Two strictly correlated electrons in a dot of 11 squares

In the continuous plane, the density ρ is constant on unit squares, listed with their lowest corners: A (0,0) 0.15, B (1,0) 0.15, C (2,0) 0.3, D (0,1) 0.2, E (1,1) 0.1, F (2,1) 0.3, G (0,2) 0.25, H (1,2) 0.05, J (2,2) 0.25, K (1,3) 0.1, L (2,3) 0.15. Pairs at distance d repel with w = 1/d. V is the least mean repulsion of any plan, a joint distribution of the 2 positions with density ρ.

Bounds on V are rounded outwards (lower ones down, upper ones up). Gaps come from the printed numbers.

With ∫rρ = (3.4, 3.45) and ∫r²ρ ≈ 15.633, the mean d² of a pair is at most about 2(15.633 − 23.463/2) = 7.803, which would need a fixed centre of mass. As w is falling and convex in d², V ≥ 0.357.

A plan on cell centres becomes a continuous one, with the same distances, when all particles slide together across their cells. This one gives V ≤ 0.411:
probability | cells | d² | repulsion, rounded
0.15 | AJ | 8 | 0.354
0.1 | BJ | 5 | 0.447
0.05 | BL | 10 | 0.316
0.15 | CG | 8 | 0.354
0.05 | CH | 5 | 0.447
0.1 | CK | 10 | 0.316
0.2 | DF | 4 | 0.500
0.1 | EL | 5 | 0.447
0.1 | FG | 5 | 0.447

For a lower bound, take any plan and round each coordinate up or down at random, independently and without bias, to a mesh of spacing h. That adds a variance of h²/6 on average, so if w″ ≤ κ the repulsion rises by at most κh²/6 for each pair and axis, or κh²/3 in all. Lowering 1/d to (3c² − d²)/(2c³) for d < c makes κ = 2/c³. Whatever the plan, each cell's weight goes equally to its corners, giving node occupations m. So for any potential u on the nodes, the rounded plan costs at least the mesh bound, Σmu + min(repulsion − Σu), minimized over all their configurations. For h = 1 and c = 2.7, with an optimal u rounded:
y = 0, x = 0, 1, 2, 3: m = 0.0375, 0.075, 0.1125, 0.075; u = 0.025, 0.073, 0.09, 0.051
y = 1, x = 0, 1, 2, 3: m = 0.0875, 0.15, 0.2125, 0.15; u = 0.073, 0.177, 0.202, 0.126
y = 2, x = 0, 1, 2, 3: m = 0.1125, 0.15, 0.175, 0.1375; u = 0.09, 0.202, 0.227, 0.143
y = 3, x = 0, 1, 2, 3: m = 0.0625, 0.1, 0.1375, 0.1; u = 0.051, 0.126, 0.143, 0.076
y = 4, x = 1, 2, 3: m = 0.025, 0.0625, 0.0375; u = 0.013, 0.031, 0
Rounded down, Σmu is 0.2602 and the minimum is 0.1002, with particles at (1, 0) and (2, 3).

Finer meshes, with upper bounds from sliding plans across cells of side h (the best of which stands for V in gap/V), give
h | nodes | c | mesh bound | κh²/3, rounded up | V ≥ | V ≤ | gap/V | time
1 | 19 | 2.7 | 0.360 | 0.034 | 0.326 | 0.411 | 22% | 0.02 s
1/2 | 59 | 2.5 | 0.3756 | 0.0107 | 0.3649 | 0.3925 | 7.2% | 0.03 s
1/3 | 121 | 2.5 | 0.3776 | 0.0048 | 0.3728 | 0.3875 | 3.8% | 0.05 s
1/4 | 205 | 2.4 | 0.3803 | 0.0031 | 0.3772 | 0.3863 | 2.4% | 0.1 s
1/6 | 439 | 2.4 | 0.3809 | 0.0014 | 0.3795 | 0.3853 | 1.5% | 0.4 s
1/8 | 761 | 2.3 | 0.3826 | 0.0009 | 0.3817 | 0.3850 | 0.86% | 1 s

Averages over the finest plan (uncertified):
one electron in | its partner's position | distance
A, around (0.5, 0.5) | (2.4, 2.2) | 2.6
B, around (1.5, 0.5) | (2.3, 3.1) | 2.7
C, around (2.5, 0.5) | (1.1, 2.6) | 2.7
D, around (0.5, 1.5) | (2.8, 1.8) | 2.5
E, around (1.5, 1.5) | (2.5, 2.6) | 2.6
F, around (2.5, 1.5) | (0.4, 2.0) | 2.5
G, around (0.5, 2.5) | (2.5, 1.0) | 2.6
H, around (1.5, 2.5) | (2.4, 0.1) | 2.6
J, around (2.5, 2.5) | (0.9, 0.6) | 2.6
K, around (1.5, 3.5) | (2.1, 0.8) | 2.8
L, around (2.5, 3.5) | (1.5, 1.0) | 2.7